Density-matrix conditions for a C₁₂H₁₀ non-Kekulé diradical with two pentagons in the Hubbard model

The molecule is C₁₂H₁₀, with the SMILES [CH2]C([CH2])=CC1=CC2=CC=CC2=C1. Its 12 carbons, numbered in that order, have one π orbital each, and the 13 bonds are 1–2–3, 4–5–…–12, 2–4, 5–12 and 7–11. The Hamiltonian is H = −t Σ hᵢⱼ + U Σ nᵢ↑nᵢ↓, where hᵢⱼ = Σσ (c†ᵢσ cⱼσ + h.c.) hops along a bond. Here t = 1 and U = 4, so energies are in units of t.

We bound E₀, the lowest energy of this finite lattice model with 12 π electrons and any spin, by minimizing ⟨H⟩ under conditions that every two-electron density matrix obeys. The dual solutions are verified in interval arithmetic.

Bounds are rounded outwards (lower ones down, upper ones up, after a tiny safety margin that can shift even round values). Gaps, gains and their percentages come from the printed numbers.

The Hückel levels are −2.401, −1.886, −1.414, −1, −0.673, 0 (twice), 0.186, 1.414, 1.694, 2 and 2.079, so 12 free electrons leave an open shell, with two in the two orbitals at 0. The best determinant found, with Sᶻ = 1, gives E₀ ≤ −5.664 and a Lanczos vector of spin 1 over 853,776 determinants gives E₀ ≤ −6.826, a correlation energy of 1.162.

Averaged over spin rotations and the four permutations of the atoms that preserve H, the one- and two-electron density matrices have 2169 distinct entries, which fix ⟨H⟩ and are tied by ⟨Σnᵢ⟩ = 12 and ⟨c†c(Σnᵢ − 12)⟩ = 0. Condition D asks for ⟨A†A⟩ ≥ 0 for every combination A of products cc, which gives blocks of 78 singlet and 66 triplet pairs. Alone, it lets all 66 electron pairs take the ground state of two electrons with the one-body terms divided by 11. That energy is at least −0.4004 for a singlet and −0.3898 for a triplet, so E₀ ≥ 66×(−0.4004) = −26.4264. This puts 10.18 electrons in one orbital.

Q does the same for c†c†, and G for c†c less a constant, with 144 charge and 144 spin operators. T1 and T2 ask for ⟨A†A + AA†⟩ ≥ 0 with A made of ccc or of c†cc, in which three-electron terms cancel. Here their terms lie on at most two atoms or on one of the 18 connected triples. Symmetry splits the blocks further.

conditions | largest block | seconds | E₀ ≥ | gap/correlation energy
DQ | 43 | 4.9 | −10.238 | 294%
DG | 74 | 15 | −7.648 | 71%
DQG | 74 | 16 | −7.532 | 61%
DQG + T1 | 85 | 21 | −7.388 | 48%
DQG + T2 terms within a bond | 74 | 17 | −7.532 | 61%
DQG + T2 terms on any two atoms | 206 | 25 | −7.331 | 43%
DQG + T1 + T2 | 263 | 44 | −7.177 | 30%

The optima found violate the missing conditions by these lowest eigenvalues, for A with a unit vector of coefficients over distinct products of spin orbitals.

optimum | Q (singlet, triplet) | G (charge, spin) | T1 (spin ½, 3/2) | T2 (spin ½, 3/2)
D | −4.7, −4.7 | −17, −51 | −3.6, −2.6 | −21, −20
DQ | imposed | −0.74, −0.64 | −0.11, −0.065 | −0.69, −0.65
DG | −0.080, −0.019 | imposed | −0.056, −0.031 | −0.071, −0.037
DQG | imposed | imposed | −0.017, −0.028 | −0.034, −0.040
DQG + T1 | imposed | imposed | imposed | −0.028, −0.032

A most violated T2 operator at the DQG optimum has 0%, 15% and 85% of its weight on one, two and three atoms. Of the 0.355 that T1 and T2 gain together, T1 alone brings 41% and T2 within bonds 0%. Taking one block out of DQG lowers its unrounded bound by 0.432 for G's spin block, 0.171 for G's charge block, 0.117 for D's singlets and 0.110 for Q's singlets, and by under 0.001 for D's triplets or Q's triplets. Some of the uncertified optimal moments compare with the symmetry-averaged trial state's as follows.

moment | DQ | DQG | all five | trial state
⟨n₁⟩ | 0.993 | 0.995 | 0.996 | 0.998
⟨n₂⟩ | 0.992 | 0.993 | 0.995 | 0.997
⟨n₄⟩ | 0.981 | 0.984 | 0.987 | 0.986
⟨n₅⟩ | 0.994 | 0.997 | 0.997 | 0.992
⟨n₆⟩ | 1.000 | 0.998 | 0.998 | 1.007
⟨n₁↑n₁↓⟩ | 0.031 | 0.048 | 0.051 | 0.054
⟨n₂↑n₂↓⟩ | 0.058 | 0.109 | 0.120 | 0.120
⟨n₄↑n₄↓⟩ | 0.038 | 0.075 | 0.087 | 0.089
⟨n₅↑n₅↓⟩ | 0.056 | 0.108 | 0.119 | 0.116
⟨n₆↑n₆↓⟩ | 0.049 | 0.082 | 0.091 | 0.101
⟨h₁₂⟩ | 1.109 | 0.950 | 0.947 | 0.964
⟨h₂₄⟩ | 0.713 | 0.823 | 0.824 | 0.738
⟨h₄₅⟩ | 1.201 | 0.989 | 1.009 | 1.057
⟨h₅₆⟩ | 0.780 | 0.820 | 0.820 | 0.736
⟨h₆₇⟩ | 1.161 | 0.969 | 0.997 | 1.081
⟨S₁·S₂⟩ | −0.884 | −0.353 | −0.331 | −0.331
⟨S₂·S₄⟩ | −0.352 | −0.236 | −0.216 | −0.182
⟨S₄·S₅⟩ | −0.936 | −0.319 | −0.315 | −0.354
⟨S₅·S₆⟩ | −0.413 | −0.235 | −0.218 | −0.184
natural occupation 5 | 1.776 | 1.555 | 1.534 | 1.476
natural occupation 6 | 1.000 | 0.996 | 0.999 | 1.000
natural occupation 7 | 0.878 | 0.895 | 0.910 | 0.999
natural occupation 8 | 0.356 | 0.643 | 0.652 | 0.563

As U varies, the first three rungs give these lower bounds.

U | best determinant | trial spin | E₀ ≤ | DQ | DG | DQG | last gap/correlation energy
−4 | −29.409 | 0 | −30.997 | −264.001 | −31.759 | −31.625 | 40%
1 | −11.939 | 1 | −12.113 | −12.860 | −12.236 | −12.208 | 55%
2 | −9.300 | 1 | −9.916 | −11.729 | −10.301 | −10.231 | 51%
4 | −5.664 | 1 | −6.826 | −10.238 | −7.648 | −7.532 | 61%
8 | −2.960 | 1 | −3.916 | −8.439 | −4.890 | −4.781 | 90%
16 | −1.495 | 1 | −2.039 | −6.468 | −2.772 | −2.710 | 123%